An exotic atom with two τ⁻, one K⁻ and three π⁻ around a charge 7

Two τ⁻, one K⁻ and three π⁻, with masses rounded to 13, 7/2 and 1, move in the continuum around a fixed point charge, with Coulomb forces alone: H = Σ (pᵢ²/(2mᵢ) − 7/rᵢ) + Σ 1/rᵢⱼ. The τ⁻ are spin-½ fermions. The π⁻ are bosons. Bound the lowest energy E.

Final and intermediate bounds are rounded outwards (lower ones down, upper ones up). Gaps come from the printed bounds.

1. No repulsion. The 1s orbitals have exponents 91, 49/2 and 7 and energies −637/2, −343/4 and −49/2, so E ≥ −2·(637/2) − 343/4 − 3·(49/2) = −3185/4 ≥ −796.3.

2. Pair projections. By Cauchy–Schwarz, 1/rᵢⱼ is at least 1/⟨rᵢⱼ⟩ times the projector on both being in 1s. For 1s exponents a and b, ⟨r⟩ = 3/(2a) + 3/(2b) − (3a² + 7ab + 3b²)/(2(a + b)³). With lengths in units of 1/7:
τ⁻τ⁻: ⟨r⟩ = 35/(16·13) ≤ 0.1683, and 7/0.1683 ≥ 41.59
τ⁻K⁻: ⟨r⟩ = 3/26 + 3/7 − (3·13² + 7·13·(7/2) + 3·(7/2)²)/(2·(33/2)³) ≤ 0.4480, and 7/0.4480 ≥ 15.62
τ⁻π⁻: ⟨r⟩ = 3/26 + 3/2 − (3·13² + 7·13 + 3·1²)/(2·14³) ≤ 1.506, and 7/1.506 ≥ 4.64
K⁻π⁻: ⟨r⟩ = 3/7 + 3/2 − (3·(7/2)² + 7·(7/2) + 3·1²)/(2·(9/2)³) ≤ 1.577, and 7/1.577 ≥ 4.43
π⁻π⁻: ⟨r⟩ = 35/16 ≤ 2.188, and 7/2.188 ≥ 3.19
Leaving 1s costs at least 238.8 for τ⁻, 64.3 for K⁻ and 18.3 for π⁻. The projectors commute, so it's enough to list the extra energy by how many of each species stay in 1s:
(2, 1, 3): 41.59 + 2·15.62 + 6·4.64 + 3·4.43 + 3·3.19 = 123.53
(2, 1, 2): 18.3 + 41.59 + 2·15.62 + 4·4.64 + 2·4.43 + 3.19 = 121.74
(2, 1, 1): 2·18.3 + 41.59 + 2·15.62 + 2·4.64 + 4.43 = 123.14
(2, 1, 0): 3·18.3 + 41.59 + 2·15.62 = 127.73
(2, 0, 3): 64.3 + 41.59 + 6·4.64 + 3·3.19 = 143.3
(2, 0, 2): 64.3 + 18.3 + 41.59 + 4·4.64 + 3.19 = 145.94
(2, 0, 1): 64.3 + 2·18.3 + 41.59 + 2·4.64 = 151.77
(2, 0, 0): 64.3 + 3·18.3 + 41.59 = 160.79
(1, 1, 3): 238.8 + 15.62 + 3·4.64 + 3·4.43 + 3·3.19 = 291.2
In all other cases the excitations alone cost more than the first row. The least is at (2, 1, 2), so E ≥ −3185/4 + 121.74 ≥ −674.6.

3. A trial state. The orbital e^(−ar) has ⟨p²⟩ = a² and ⟨1/r⟩ = a, and repels e^(−br) by ab(a² + 3ab + b²)/(a + b)³. Use e^(−87r) for τ⁻, e^(−18r) for K⁻ and e^(−4r) for π⁻, with opposite spins for the two τ⁻.
τ⁻: 87²/26 − 7·87 ≤ −317.8
K⁻: 18²/7 − 7·18 ≤ −79.7
π⁻: 4²/2 − 7·4 = −20
τ⁻τ⁻: ⟨1/r⟩ = 5·87/8 ≤ 54.38
τ⁻K⁻: ⟨1/r⟩ = 87·18·(87² + 3·87·18 + 18²)/105³ ≤ 17.04
τ⁻π⁻: ⟨1/r⟩ = 87·4·(87² + 3·87·4 + 4²)/91³ ≤ 3.99
K⁻π⁻: ⟨1/r⟩ = 18·4·(18² + 3·18·4 + 4²)/22³ ≤ 3.76
π⁻π⁻: ⟨1/r⟩ = 5·4/8 = 2.5
E ≤ −2·317.8 − 79.7 − 3·20 + 54.38 + 2·17.04 + 6·3.99 + 3·3.76 + 3·2.5 ≤ −644.1.

Result: −674.6 ≤ E ≤ −644.1. The gap is 20.0% of the trial energy's rise above step 1, 152.2. The trial orbitals correspond to charges of about 6.69 for τ⁻, 5.14 for K⁻ and 4.00 for π⁻. Step 2 is limited by the escape of one π⁻ from 1s, which saves 1.79 against (2, 1, 3).

Second case. Two τ⁻, one K⁻ and three π⁻, with masses rounded to 13, 7/2 and 1, move in the continuum around a fixed point charge, with Coulomb forces alone: H = Σ (pᵢ²/(2mᵢ) − 10/rᵢ) + Σ 1/rᵢⱼ.

1. No repulsion. The 1s orbitals have exponents 130, 35 and 10 and energies −650, −175 and −50, so E ≥ −2·650 − 175 − 3·50 = −1625.

2. Pair projections. With lengths in units of 1/10:
τ⁻τ⁻: ⟨r⟩ = 35/(16·13) ≤ 0.1683, and 10/0.1683 ≥ 59.41
τ⁻K⁻: ⟨r⟩ = 3/26 + 3/7 − (3·13² + 7·13·(7/2) + 3·(7/2)²)/(2·(33/2)³) ≤ 0.4480, and 10/0.4480 ≥ 22.32
τ⁻π⁻: ⟨r⟩ = 3/26 + 3/2 − (3·13² + 7·13 + 3·1²)/(2·14³) ≤ 1.506, and 10/1.506 ≥ 6.64
K⁻π⁻: ⟨r⟩ = 3/7 + 3/2 − (3·(7/2)² + 7·(7/2) + 3·1²)/(2·(9/2)³) ≤ 1.577, and 10/1.577 ≥ 6.34
π⁻π⁻: ⟨r⟩ = 35/16 ≤ 2.188, and 10/2.188 ≥ 4.57
Leaving 1s costs at least 487.5 for τ⁻, 131.2 for K⁻ and 37.5 for π⁻.
(2, 1, 3): 59.41 + 2·22.32 + 6·6.64 + 3·6.34 + 3·4.57 = 176.62
(2, 1, 2): 37.5 + 59.41 + 2·22.32 + 4·6.64 + 2·6.34 + 4.57 = 185.36
(2, 1, 1): 2·37.5 + 59.41 + 2·22.32 + 2·6.64 + 6.34 = 198.67
(2, 1, 0): 3·37.5 + 59.41 + 2·22.32 = 216.55
(2, 0, 3): 131.2 + 59.41 + 6·6.64 + 3·4.57 = 244.16
(2, 0, 2): 131.2 + 37.5 + 59.41 + 4·6.64 + 4.57 = 259.24
(1, 1, 3): 487.5 + 22.32 + 3·6.64 + 3·6.34 + 3·4.57 = 562.47
In all other cases the excitations alone cost more than the first row. The least is at (2, 1, 3), so E ≥ −1625 + 176.62 ≥ −1448.4.

3. A trial state. Use e^(−126r) for τ⁻, e^(−30r) for K⁻ and e^(−7r) for π⁻, with opposite spins for the two τ⁻.
τ⁻: 126²/26 − 10·126 ≤ −649.3
K⁻: 30²/7 − 10·30 ≤ −171.4
π⁻: 7²/2 − 10·7 = −45.5
τ⁻τ⁻: ⟨1/r⟩ = 5·126/8 = 78.75
τ⁻K⁻: ⟨1/r⟩ = 126·30·(126² + 3·126·30 + 30²)/156³ ≤ 28.00
τ⁻π⁻: ⟨1/r⟩ = 126·7·(126² + 3·126·7 + 7²)/133³ ≤ 6.97
K⁻π⁻: ⟨1/r⟩ = 30·7·(30² + 3·30·7 + 7²)/37³ ≤ 6.55
π⁻π⁻: ⟨1/r⟩ = 5·7/8 ≤ 4.38
E ≤ −2·649.3 − 171.4 − 3·45.5 + 78.75 + 2·28.00 + 6·6.97 + 3·6.55 + 3·4.38 ≤ −1397.1.

Result: −1448.4 ≤ E ≤ −1397.1. The gap is 22.5% of the trial energy's rise above step 1, 227.9. The trial orbitals correspond to charges of about 9.69 for τ⁻, 8.57 for K⁻ and 7.00 for π⁻.

Third case. Two τ⁻, one K⁻ and three π⁻, with masses rounded to 13, 7/2 and 1, move in the continuum around a fixed point charge, with Coulomb forces alone: H = Σ (pᵢ²/(2mᵢ) − 20/rᵢ) + Σ 1/rᵢⱼ.

1. No repulsion. The 1s orbitals have exponents 260, 70 and 20 and energies −2600, −700 and −200, so E ≥ −2·2600 − 700 − 3·200 = −6500.

2. Pair projections. With lengths in units of 1/20:
τ⁻τ⁻: ⟨r⟩ = 35/(16·13) ≤ 0.1683, and 20/0.1683 ≥ 118.83
τ⁻K⁻: ⟨r⟩ = 3/26 + 3/7 − (3·13² + 7·13·(7/2) + 3·(7/2)²)/(2·(33/2)³) ≤ 0.4480, and 20/0.4480 ≥ 44.64
τ⁻π⁻: ⟨r⟩ = 3/26 + 3/2 − (3·13² + 7·13 + 3·1²)/(2·14³) ≤ 1.506, and 20/1.506 ≥ 13.28
K⁻π⁻: ⟨r⟩ = 3/7 + 3/2 − (3·(7/2)² + 7·(7/2) + 3·1²)/(2·(9/2)³) ≤ 1.577, and 20/1.577 ≥ 12.68
π⁻π⁻: ⟨r⟩ = 35/16 ≤ 2.188, and 20/2.188 ≥ 9.14
Leaving 1s costs at least 1950 for τ⁻, 525 for K⁻ and 150 for π⁻.
(2, 1, 3): 118.83 + 2·44.64 + 6·13.28 + 3·12.68 + 3·9.14 = 353.25
(2, 1, 2): 150 + 118.83 + 2·44.64 + 4·13.28 + 2·12.68 + 9.14 = 445.73
(2, 1, 1): 2·150 + 118.83 + 2·44.64 + 2·13.28 + 12.68 = 547.35
(2, 0, 3): 525 + 118.83 + 6·13.28 + 3·9.14 = 750.93
(1, 1, 3): 1950 + 44.64 + 3·13.28 + 3·12.68 + 3·9.14 = 2099.94
In all other cases the excitations alone cost more than the first row. The least is at (2, 1, 3), so E ≥ −6500 + 353.25 = −24587/4 ≥ −6146.8.

3. A trial state. Use e^(−256r) for τ⁻, e^(−64r) for K⁻ and e^(−17r) for π⁻, with opposite spins for the two τ⁻.
τ⁻: 256²/26 − 20·256 ≤ −2599.3
K⁻: 64²/7 − 20·64 ≤ −694.8
π⁻: 17²/2 − 20·17 = −195.5
τ⁻τ⁻: ⟨1/r⟩ = 5·256/8 = 160
τ⁻K⁻: ⟨1/r⟩ = 256·64·(256² + 3·256·64 + 64²)/320³ ≤ 59.40
τ⁻π⁻: ⟨1/r⟩ = 256·17·(256² + 3·256·17 + 17²)/273³ ≤ 16.88
K⁻π⁻: ⟨1/r⟩ = 64·17·(64² + 3·64·17 + 17²)/81³ ≤ 15.66
π⁻π⁻: ⟨1/r⟩ = 5·17/8 ≤ 10.63
E ≤ −2·2599.3 − 694.8 − 3·195.5 + 160 + 2·59.40 + 6·16.88 + 3·15.66 + 3·10.63 ≤ −6020.9.

Result: −6146.8 ≤ E ≤ −6020.9. The gap is 26.3% of the trial energy's rise above step 1, 479.1. The trial orbitals correspond to charges of about 19.7 for τ⁻, 18.3 for K⁻ and 17.0 for π⁻.